A sum of squares for a multi-spin Ising model in a transverse field on an open chain of four sites

Each site has a spin ½ with Pauli matrices X, Y, Z, and a string is a product of these. Enclose the lowest eigenvalue E₀ of
  (a) H = 4Z₁Z₂Z₃ + 4Z₂Z₃Z₄ − 5X₁ − 4X₂ − 4X₃ − 5X₄
  (b) H = −4Z₁Z₂Z₃ − Z₂Z₃Z₄ − 5X₁ − 5X₂ − 5X₃ − 4X₄
  (c) H = −2Z₁Z₂Z₃ − 2Z₂Z₃Z₄ − 5X₁ − X₂ − X₃ − 5X₄

Bounds are rounded outwards (lower ones down, upper ones up). Unless stated otherwise, percentages come from the rounded numbers as printed.

(a) Giving each term its own lowest eigenvalue, E₀ ≥ −26. The aim is to write the energy as a constant plus squares A†A, whose means cannot be negative. H is unchanged by the site permutation (1 4)(2 3). Average the ground state over the group that this generates, and write ≃ between operators that then have equal means. Then H ≃ 8Z₁Z₂Z₃ − 10X₁ − 8X₂. In A†A, two strings with real coefficients leave a cross term only if they commute, and a relative factor i reverses that. Take
  A₁ = 9 + 2Z₁Z₂Z₃ − 8X₁ − Z₁Z₄
    A₁² = 150 + 36Z₁Z₂Z₃ − 144X₁ − 18Z₁Z₄ − 4Z₂Z₃Z₄ ≃ 150 + 32Z₁Z₂Z₃ − 144X₁ − 18Z₁Z₄
  A₂ = 3 + 8Z₂Z₃Z₄ − 8iY₂Z₃Z₄ + 3Z₁Z₄
    A₂†A₂ = 146 + 48Z₂Z₃Z₄ + 18Z₁Z₄ − 128X₂ + 48Z₁Z₂Z₃ ≃ 146 + 96Z₁Z₂Z₃ + 18Z₁Z₄ − 128X₂
Let W = A₁² + A₂†A₂, and compare it with the energy term by term:
operator | coefficient in W | in 16H
Z₁Z₂Z₃ | 32 + 96 = 128 | 128
X₁ | −144 | −160
X₂ | −128 | −128
Z₁Z₄ | −18 + 18 = 0 | 0
1 | 150 + 146 = 296 | 0
So 16H ≃ W − 296 − 16X₁. As ⟨W⟩ ≥ 0 and no string's mean exceeds 1 in size, E₀ ≥ (−296 − 16)/16 = −39/2 = −19.5.

For an upper bound, start from the state with X₁ = X₂ = X₃ = X₄ = 1. With c = cos θ and s = sin θ, U = exp(iθG/2) has U†PU = cP + i·sPG if P anticommutes with G. Apply U in turn for
  G = Z₁Y₂Z₃, c₁ = 24/25, s₁ = −7/25
  G = Z₂Z₃Y₄, c₂ = 24/25, s₂ = −7/25
Only products of the fixed strings have nonzero means in the starting state, so ⟨Z₁Z₂Z₃⟩ = s₁ = −7/25, ⟨Z₂Z₃Z₄⟩ = s₂ = −7/25, ⟨X₁⟩ = c₁ = 24/25, ⟨X₂⟩ = ⟨X₃⟩ = c₁c₂ = 576/625, ⟨X₄⟩ = c₂ = 24/25. This gives ⟨H⟩ = 4·(−7/25) + 4·(−7/25) − 5·(24/25) − 4·(576/625) − 4·(576/625) − 5·(24/25) = −19.2128.

Hence −19.5 ≤ E₀ ≤ −19.2128, a gap of 1.5% of the trial energy's depth below the spectrum's mean (at 0). Numerically (uncertified) E₀ ≈ −19.2433, so the lower bound has 89% of the slack. Of the unrounded lower bound's slack in the ground state, in shares rounded to add up, the squares in turn hold 17%, 62%, and the leftover terms 21%.

(b) Term by term, E₀ ≥ −24. Take
  A₁ = 12 − 4Z₁Z₂Z₃ − Z₂Z₃Z₄ − 4X₁ − 3X₂ − 5X₃
    A₁² = 211 − 96Z₁Z₂Z₃ − 24Z₂Z₃Z₄ − 96X₁ − 72X₂ − 120X₃ + 8Z₁Z₄ + 8X₁Z₂Z₃Z₄ + 24X₁X₂ + 40X₁X₃ + 30X₂X₃
  A₂ = Z₁Z₂Z₃ − 12Z₂Z₃Z₄ + X₁ + 12iZ₂Z₃Y₄
    A₂†A₂ = 290 − 24Z₁Z₄ − 24X₁Z₂Z₃Z₄ − 288X₄
Let W = 3A₁² + A₂†A₂:
operator | in W | in 72H
Z₁Z₂Z₃ | 3·(−96) = −288 | −288
Z₂Z₃Z₄ | 3·(−24) = −72 | −72
X₁ | 3·(−96) = −288 | −360
X₂ | 3·(−72) = −216 | −360
X₃ | 3·(−120) = −360 | −360
X₄ | −288 | −288
Z₁Z₄ | 3·8 − 24 = 0 | 0
X₁Z₂Z₃Z₄ | 3·8 − 24 = 0 | 0
X₁X₂ | 3·24 = 72 | 0
X₁X₃ | 3·40 = 120 | 0
X₂X₃ | 3·30 = 90 | 0
1 | 3·211 + 290 = 923 | 0
So 72H = W − 923 − 72X₁ − 144X₂ − 72X₁X₂ − 120X₁X₃ − 90X₂X₃. Thus E₀ ≥ (−923 − 72 − 144 − 72 − 120 − 90)/72 = −1421/72 ≥ −19.7362.

For an upper bound, take these blocks side by side (unnormalized, with Z = 1 on ↑):
  4|↑↑↑⟩ + 3|↑↑↓⟩ + 3|↑↓↑⟩ + 4|↑↓↓⟩ + 3|↓↑↑⟩ + 4|↓↑↓⟩ + 4|↓↓↑⟩ + 3|↓↓↓⟩ on sites 1, 2 and 3, with ⟨X₁⟩ = ⟨X₂⟩ = ⟨X₃⟩ = 24/25, ⟨Z₂Z₃⟩ = 0, ⟨Z₁Z₂Z₃⟩ = 7/25
  |↑⟩ + |↓⟩ on site 4, with ⟨X₄⟩ = 1, ⟨Z₄⟩ = 0
A term's mean is the product of its parts' means in the blocks. This gives ⟨H⟩ = −4·(7/25) − 5·(24/25) − 5·(24/25) − 5·(24/25) − 4 = −19.52.

Hence −19.7362 ≤ E₀ ≤ −19.52, a gap of 1.1% of the trial energy's depth below the spectrum's mean (at 0). Numerically E₀ ≈ −19.5626, so the lower bound has 80% of the slack. The squares hold 31%, 2%, and the leftover terms 67%.

(c) Term by term, E₀ ≥ −16. H is unchanged by the site permutation (1 4)(2 3). Average the ground state over the group that this generates, and write ≃ between operators that then have equal means. Then H ≃ −4Z₁Z₂Z₃ − 10X₁ − 2X₂. Take
  A₁ = X₁ − X₂
    A₁² = 2 − 2X₁X₂
  A₂ = 6 − 2Z₁Z₂Z₃ − 5X₁ − X₂
    A₂² = 66 − 24Z₁Z₂Z₃ − 60X₁ − 12X₂ + 10X₁X₂
Let W = 5A₁² + A₂²:
operator | in W | in 6H
Z₁Z₂Z₃ | −24 | −24
X₁ | −60 | −60
X₂ | −12 | −12
X₁X₂ | 5·(−2) + 10 = 0 | 0
1 | 5·2 + 66 = 76 | 0
So 6H ≃ W − 76. As ⟨W⟩ ≥ 0, E₀ ≥ −38/3 ≥ −12.6667.

For an upper bound, start from the state with X₁ = X₂ = X₃ = X₄ = 1. Apply U in turn for
  G = Z₂Z₃Y₄, c₁ = 24/25, s₁ = 7/25
  G = Y₁Z₂Z₃, c₂ = 24/25, s₂ = 7/25
Then ⟨Z₁Z₂Z₃⟩ = s₂ = 7/25, ⟨Z₂Z₃Z₄⟩ = s₁ = 7/25, ⟨X₁⟩ = c₂ = 24/25, ⟨X₂⟩ = ⟨X₃⟩ = c₁c₂ = 576/625, ⟨X₄⟩ = c₁ = 24/25. This gives ⟨H⟩ = −2·(7/25) − 2·(7/25) − 5·(24/25) − 576/625 − 576/625 − 5·(24/25) = −12.5632.

Hence −12.6667 ≤ E₀ ≤ −12.5632, a gap of 0.82% of the trial energy's depth below the spectrum's mean (at 0). Numerically E₀ ≈ −12.5644, so the lower bound has 99% of the slack. The squares hold 65%, 35%.